Glauber dynamics of the Ising antiferromagnet in a field on the pyrochlore lattice

Every site of the pyrochlore lattice (each site has 6 neighbours) has a spin + or −. A configuration's weight has a factor 4/5 per bond with equal spins and 2 per +. At rate 1 each site is redrawn given the rest. Bound the generator's least nonzero decay rate Δ, for all large periodic systems whose sides are multiples of 6 cells.

All bounds and ranges are rounded outwards (lower limits down, upper ones up). The percentage width comes from the printed bounds.

Dobrushin's bound. A one-site difference between two coupled copies heals at rate 1. It spreads to a neighbour no faster than its influence, the total variation by which it changes that neighbour's law. So Δ ≥ 1 − Σ influence. Throughout, outside neighbours are treated as independent, even if shared or adjacent, which only adds cases. A site's law, as one neighbour (the partner) changes, with one row for each value of its odds:
other neighbours | odds +:− without the partner | P(+) if the partner is +, − | influence (decimals rounded up)
+++++ | 2048:3125 | 8192/23817, 512/1137 | 0.1064
++++− | 128:125 | 512/1137, 32/57 | 800/7201
+++−− | 8:5 | 32/57, 2/3 | 2/19
++−−− | 5:2 | 2/3, 25/33 | 1/11
+−−−− | 125:32 | 25/33, 625/753 | 200/2761
−−−−− | 3125:512 | 625/753, 15625/17673 | 0.0542
With the largest influences rounded up, 1 − (6·0.1111) gives Δ ≥ 0.3334.

Pairs. Minus the generator is a sum H of projectors hₓ = 1 − (conditional average over site x), which commute unless adjacent, so H² ≥ H + Σ{h,h′} over bonds. Also {h,h′} ≥ −c(h + h′), with c the two sites' maximal correlation given the rest. The largest distinct values:
their odds without each other | joint weights | c²
128:125, 128:125 | [[16384,20000], [20000,15625]] | 0.01234
So the largest c equals the largest influence, and this gains nothing on Dobrushin.

Clusters. A semidefinite program shares the products in H² among the bonds and the connected sets of k sites, so that each set's Σb{h,h′} + Σah is ≥ 0 for every boundary. Then Δ ≥ 1 − Σa, summed over the sets that contain a site.
k | shapes | boundary cases | Δ ≥ (each a constant) | Δ ≥ (each a depends on the neighbours) | unknowns in the latter | seconds
2 | 1 | 21 | 0.3334 | 0.384 | 12 | 0.04
3 | 2 | 161 | 0.669 | 0.681 | 57 | 0.3
4 | 3 | 881 | 0.782 | 0.786 | 125 | 11
Without the positive products of non-neighbours, k = 4 gives 0.786.

Upper bound. Δ ≤ ⟨H²⟩/⟨H⟩ for any test function. Take Σεₓuₓ, with u = 1, −1 on +, − and ε having phases in multiples of π/3 whose differences have mean cosine −1/3 (averaging over the pattern's symmetric images gives every such bond that mean). With dₓ = hₓuₓ, the ratio is 1 + 2Σ_bonds Re(ε*ε′)⟨dd′⟩/Σ_sites |ε|²⟨d²⟩. Each average lies between its extremes over all boundary conditions of a surrounding patch:
patch | ⟨d²⟩ | ⟨dd′⟩ | Δ ≤
10 sites (0.02 s) | 0.854 to 0.953 | 0.081 to 0.102 | 0.831
14 sites (0.04 s) | 0.863 to 0.948 | 0.083 to 0.101 | 0.825
20 sites (0.5 s) | 0.877 to 0.936 | 0.0857 to 0.0982 | 0.817
Per cell, the last is 1 + (−8·0.0857)/(4·0.936). So 0.786 ≤ Δ ≤ 0.817, a width of 3.8% of the upper bound.